When do the charges 2 and −5 bind the state (0,1,1)?

An electron in ℝ³ has H = −½Δ − 2/r_A + 5/r_B in atomic units, with A and B fixed R apart. In ξ = (r_A+r_B)/R and η = (r_B−r_A)/R, that state has axial angular momentum m = 1, no node in ξ and one node in η. We enclose the critical distance R* beyond which its energy E is negative.

Bounds are rounded outwards (lower ones down, upper ones up). Gaps and percentages come from the printed bounds, and the last table's shares are rounded down.

Far apart it is A's n = 3 parabolic state with n₁ = 0 and n₂ = 1, and E ≈ −2/9 + 5/R + 45/(4R²), whose first two terms cancel at R = 22.5. By scaling, a level once bound stays so as R grows. At zero energy, 2r_Ar_B·H splits into X = −∂(ξ²−1)∂ + 1/(ξ²−1) + 3Rξ and Y = −∂(1−η²)∂ + 1/(1−η²) − 7Rη. The state is bound exactly when X's lowest eigenvalue α and Y's second β have α + β < 0.
Put κ² = 6R and x = κ(ξ−1). Expand in Laguerre functions, f = √x e^(−x/2) Σ cₖLₖ⁽¹⁾(x), whose squared norms go as the binomials C(k+1,1). X is the diagonal κ(2k+2) + κ²/2 + ¼, plus D†D with D = x d/dx + ½, minus 0.5κ/(x+2κ). D†D is a sum of squares, Σ ¼C(k+1,1)[k·cₖ₋₁ − (k+2)cₖ₊₁]². The last term is −1/4 plus more squares, since f²x/(x+2κ) is the minimum of (f−d)² + xd²/(2κ) over a second series d with coefficients dₖ. On series Σ (2l+1)uₗPₗ⁽¹⁾(η) of associated Legendre functions, Y has the form Σ C(l+1,2)[(2l+1)(l²+l−7R)uₗ² + 7R(l+2)(uₗ−uₗ₊₁)²]. Dropping squares lowers every eigenvalue, setting coefficients to zero raises it, and the negative pivots of Gaussian elimination count a form's negative eigenvalues. Forms are shown rounded, but their pivots come from the exact ones.

Take κ = 11.7, so R = 22.815, and drop the squares that reach k ≥ 2 or l ≥ 12. X − 91 leaves a tail ≥ 47.6 and
0.845c₀² + 48.49c₁² + 0.25(2c₁)² + 0.25(c₀ − d₀)² + 0.5(c₁ − d₁)² + 0.02137(d₀ − d₁)²,
with the pivots 0.271 (d₀), 0.865 (c₀), 0.519 (d₁), 49.5 (c₁), so α ≥ 91. Y + 91 leaves a tail ≥ 87.2 and this matrix:
l | diagonal | to l+1 | pivot
1 | 279 | −479.1 | 279
2 | 1455 | −1916 | 632
3 | 4326 | −4791 | −1483
4 | 9990 | −9582 | 25466
5 | 19965 | −16769 | 16359
6 | 36309 | −26830 | 19120
7 | 61740 | −40246 | 24090
8 | 99756 | −57494 | 32520
9 | 154755 | −79054 | 53109
10 | 232155 | −105405 | 114481
11 | 201487 | – | 104438
With one negative pivot, β ≥ −91, so R* ≥ 22.815.

Take κ = 12.2, so R = 3721/150, and zero the coefficients with k ≥ 2 or l ≥ 12. X − 100 leaves the form
−1.18c₀² + 46.44c₁² + 0.25(2c₁)² + 0.5c₀² + 0.75(2c₁)² + 0.25(c₀ − d₀)² + 0.5(c₁ − d₁)² + 0.02049(d₀ − d₁)² + 0.06148d₁²,
with the pivots 0.270 (d₀), −0.661 (c₀), 0.581 (d₁), 50.5 (c₁), so α < 100. Y + 100 leaves this matrix:
l | diagonal | to l+1 | pivot
1 | 306 | −520.9 | 306
2 | 1590 | −2084 | 703
3 | 4704 | −5209 | −1471
4 | 10800 | −10419 | 29246
5 | 21450 | −18233 | 17738
6 | 38766 | −29173 | 20025
7 | 65520 | −43759 | 23020
8 | 105264 | −62513 | 22084
9 | 162450 | −85955 | −14507
10 | 242550 | −114607 | 751823
11 | 352176 | – | 334706
With 2 negative pivots, β < −100, so R* < 3721/150.

With R tuned, longer cuts close in on R*:
Laguerre terms | Legendre terms | R* ≥ | R* < | gap/R* | time
2 | 3 | 8.59 | none | – | 10 ms
2 | 5 | 15 | 399 | 1607% | 10 ms
2 | 7 | 18.7 | 29.6 | 46% | 10 ms
2 | 9 | 22.3 | 24.4 | 8.8% | 10 ms
2 | 11 | 23.58 | 23.92 | 1.4% | 10 ms
3 | 13 | 23.8925 | 23.8941 | 0.0067% | 20 ms
4 | 15 | 23.89342 | 23.89388 | 0.0019% | 20 ms
6 | 15 | 23.8938514 | 23.8938589 | 3.1×10⁻⁵% | 30 ms
The estimate 22.5 was 5.8% too small.

Past 23.9, separation at E < 0 encloses the energy:
R | E | share of −2/9, at least | large-R series
26 | [−0.0183, −0.0180] | 8.1% | −0.0133
31 | [−0.0516, −0.0515] | 23% | −0.0492
38 | [−0.0840, −0.0839] | 37% | −0.0829
48 | [−0.114, −0.113] | 50% | −0.113
72 | [−0.151, −0.150] | 67% | −0.151
120 | [−0.180, −0.179] | 80% | −0.180